Temple's bound as a function of the coupling for a perturbed oscillator on the line

(a) A particle on the line has H = −d²/dx² + V with V = x² + gP and P = x⁴ + x³ (ħ²/2m = 1). E₀ is its lowest energy. Enclose E₀ by explicit functions of a small g ≥ 0.
(b) As in (a), with P = 2x⁴ + x³.

Bounds are rounded outwards (lower ones down, upper ones up). Percentage gaps come from the rounded numbers as printed.

(a) At g = 0, φ = e^(−x²/2) has energy 1 and the next level is 3. As
  P + 1/8 = x⁴ + x³ + 1/8 = (x² + x/2 − 1/4)² + (1/4)(x + 1/2)² ≥ 0
the next level stays at or above 3 − g/8. Averaging over the normalized φ², x is Gaussian with mean 0 and variance 1/2, so ⟨x⟩ = 0, ⟨x²⟩ = 1/2, ⟨x³⟩ = 0, ⟨x⁴⟩ = 3/4, ⟨x⁵⟩ = 0, ⟨x⁶⟩ = 15/8, ⟨x⁷⟩ = 0, ⟨x⁸⟩ = 105/16, ⟨x⁹⟩ = 0, ⟨x¹⁰⟩ = 945/32, ⟨x¹¹⟩ = 0, ⟨x¹²⟩ = 10395/64, ⟨x¹³⟩ = 0, ⟨x¹⁴⟩ = 135135/128, ⟨x¹⁵⟩ = 0 and ⟨x¹⁶⟩ = 2027025/256. Then
  ⟨P⟩ = ⟨x⁴ + x³⟩ = 3/4
  ⟨P²⟩ = ⟨x⁸ + 2x⁷ + x⁶⟩ = 105/16 + 15/8 = 135/16
so for g < 16/7, Temple's inequality puts E₀ between η = 1 + 3g/4 and η − (63/8)g²/(2 − 7g/8).

The state ψ = (1 + gh)φ with h = −x⁴/8 − x³/6 − 3x²/8 − x/2 + 9/32 has ⟨h⟩ = 0 and cancels the first order, leaving (H − η)ψ = g²Rφ with R = (P − 3/4)h = −x⁸/8 − 7x⁷/24 − 13x⁶/24 − 7x⁵/8 − x⁴/8 + 13x³/32 + 9x²/32 + 3x/8 − 27/128. Here
  ⟨h²⟩ = ⟨x⁸/64 + x⁷/24 + 35x⁶/288 + x⁵/4 + 91x⁴/384 + 9x³/32 + 5x²/128 − 9x/32 + 81/1024⟩ = 105/1024 + 175/768 + 91/512 + 5/256 + 81/1024 = 233/384
  ⟨R⟩ = ⟨−x⁸/8 − 7x⁷/24 − 13x⁶/24 − 7x⁵/8 − x⁴/8 + 13x³/32 + 9x²/32 + 3x/8 − 27/128⟩ = −105/128 − 65/64 − 3/32 + 9/64 − 27/128 = −2
  ⟨hR⟩ = ⟨x¹²/64 + 11x¹¹/192 + 47x¹⁰/288 + 107x⁹/288 + 365x⁸/768 + 187x⁷/384 + 11x⁶/48 − 55x⁵/128 − 389x⁴/1024 − 135x³/1024 − 15x²/512 + 27x/128 − 243/4096⟩ = 10395/4096 + 4935/1024 + 12775/4096 + 55/128 − 1167/4096 − 15/1024 − 243/4096 = 675/64
  ⟨R²⟩ = ⟨x¹⁶/64 + 7x¹⁵/96 + 127x¹⁴/576 + 77x¹³/144 + 481x¹²/576 + 353x¹¹/384 + 19x¹⁰/32 − 23x⁹/48 − 597x⁸/512 − 449x⁷/512 − 341x⁶/1024 + 129x⁵/256 + 447x⁴/1024 + 81x³/2048 + 45x²/2048 − 81x/512 + 729/16384⟩ = 2027025/16384 + 1906905/8192 + 555555/4096 + 17955/1024 − 62685/8192 − 5115/8192 + 1341/4096 + 45/4096 + 729/16384 = 513813/1024
So the squared norm is N = 1 + 233g²/384, and the form of H − η is q = 675g³/64 − 2g². With Δ = 2 − 7g/8, Temple's inequality reads (Δq − g⁴⟨R²⟩)/(ΔN − q) ≤ E₀ − η ≤ q/N while ΔN > q, that is
  (−4g² + 731g³/32 − 523263g⁴/1024)/(2 − 7g/8 + 617g²/192 − 34031g³/3072) ≤ E₀ − η ≤ (675g³/64 − 2g²)/(1 + 233g²/384)
Both sides start with the second-order term −2g².

At three couplings, the last bounds on E₀ and their gap as a share of the second-order term are
g | lower | upper | numerical (uncertified) | size of that term | gap
1/57 | 1.0125755 | 1.0125994 | 1.0125929 | 0.000616 | 3.9%
1/23 | 1.02879 | 1.02970 | 1.02949 | 0.00378 | 24%
1/11 | 1.0419 | 1.0597 | 1.0566 | 0.0165 | 108%

(b) At g = 0, φ = e^(−x²/2) has energy 1 and the next level is 3. As
  P + 1/8 = 2x⁴ + x³ + 1/8 = (x + 3/8)²[2(x − 1/8)² + 1/16] + 229/2048 ≥ 0
the next level stays at or above 3 − g/8. Averaging over the normalized φ², x is Gaussian with mean 0 and variance 1/2, so ⟨x⟩ = 0, ⟨x²⟩ = 1/2, ⟨x³⟩ = 0, ⟨x⁴⟩ = 3/4, ⟨x⁵⟩ = 0, ⟨x⁶⟩ = 15/8, ⟨x⁷⟩ = 0, ⟨x⁸⟩ = 105/16, ⟨x⁹⟩ = 0, ⟨x¹⁰⟩ = 945/32, ⟨x¹¹⟩ = 0, ⟨x¹²⟩ = 10395/64, ⟨x¹³⟩ = 0, ⟨x¹⁴⟩ = 135135/128, ⟨x¹⁵⟩ = 0 and ⟨x¹⁶⟩ = 2027025/256. Then
  ⟨P⟩ = ⟨2x⁴ + x³⟩ = 3/2
  ⟨P²⟩ = ⟨4x⁸ + 4x⁷ + x⁶⟩ = 105/4 + 15/8 = 225/8
so for g < 16/13, Temple's inequality puts E₀ between η = 1 + 3g/2 and η − (207/8)g²/(2 − 13g/8).

The state ψ = (1 + gh)φ with h = −x⁴/4 − x³/6 − 3x²/4 − x/2 + 9/16 has ⟨h⟩ = 0 and cancels the first order, leaving (H − η)ψ = g²Rφ with R = (P − 3/2)h = −x⁸/2 − 7x⁷/12 − 5x⁶/3 − 7x⁵/4 + x⁴ + 13x³/16 + 9x²/8 + 3x/4 − 27/32. Here
  ⟨h²⟩ = ⟨x⁸/16 + x⁷/12 + 29x⁶/72 + x⁵/2 + 43x⁴/96 + 9x³/16 − 19x²/32 − 9x/16 + 81/256⟩ = 105/256 + 145/192 + 43/128 − 19/64 + 81/256 = 73/48
  ⟨R⟩ = ⟨−x⁸/2 − 7x⁷/12 − 5x⁶/3 − 7x⁵/4 + x⁴ + 13x³/16 + 9x²/8 + 3x/4 − 27/32⟩ = −105/32 − 25/8 + 3/4 + 9/16 − 27/32 = −95/16
  ⟨hR⟩ = ⟨x¹²/8 + 11x¹¹/48 + 8x¹⁰/9 + 101x⁹/72 + 125x⁸/96 + 139x⁷/96 − 59x⁶/48 − 79x⁵/32 − 77x⁴/128 − 135x³/256 + 57x²/64 + 27x/32 − 243/512⟩ = 10395/512 + 105/4 + 4375/512 − 295/128 − 231/512 + 57/128 − 243/512 = 837/16
  ⟨R²⟩ = ⟨x¹⁶/4 + 7x¹⁵/12 + 289x¹⁴/144 + 133x¹³/36 + 275x¹²/72 + 185x¹¹/48 − 75x¹⁰/32 − 397x⁹/48 − 45x⁸/8 − 245x⁷/64 + 793x⁶/256 + 201x⁵/32 + 51x⁴/64 + 81x³/256 − 171x²/128 − 81x/64 + 729/1024⟩ = 2027025/1024 + 4339335/2048 + 317625/512 − 70875/1024 − 4725/128 + 11895/2048 + 153/256 − 171/256 + 729/1024 = 295617/64
So the squared norm is N = 1 + 73g²/48, and the form of H − η is q = 837g³/16 − 95g²/16. With Δ = 2 − 13g/8, Temple's inequality reads (Δq − g⁴⟨R²⟩)/(ΔN − q) ≤ E₀ − η ≤ q/N while ΔN > q, that is
  (−95g²/8 + 14627g³/128 − 602115g⁴/128)/(2 − 13g/8 + 431g²/48 − 21037g³/384) ≤ E₀ − η ≤ (837g³/16 − 95g²/16)/(1 + 73g²/48)
Both sides start with the second-order term −95g²/16.

At three couplings, the last bounds on E₀ and their gap as a share of the second-order term are
g | lower | upper | numerical (uncertified) | size of that term | gap
1/101 | 1.0142980 | 1.0143203 | 1.0143146 | 0.000582 | 3.8%
1/40 | 1.03369 | 1.03461 | 1.03442 | 0.00371 | 25%
1/20 | 1.0518 | 1.0668 | 1.0643 | 0.0148 | 101%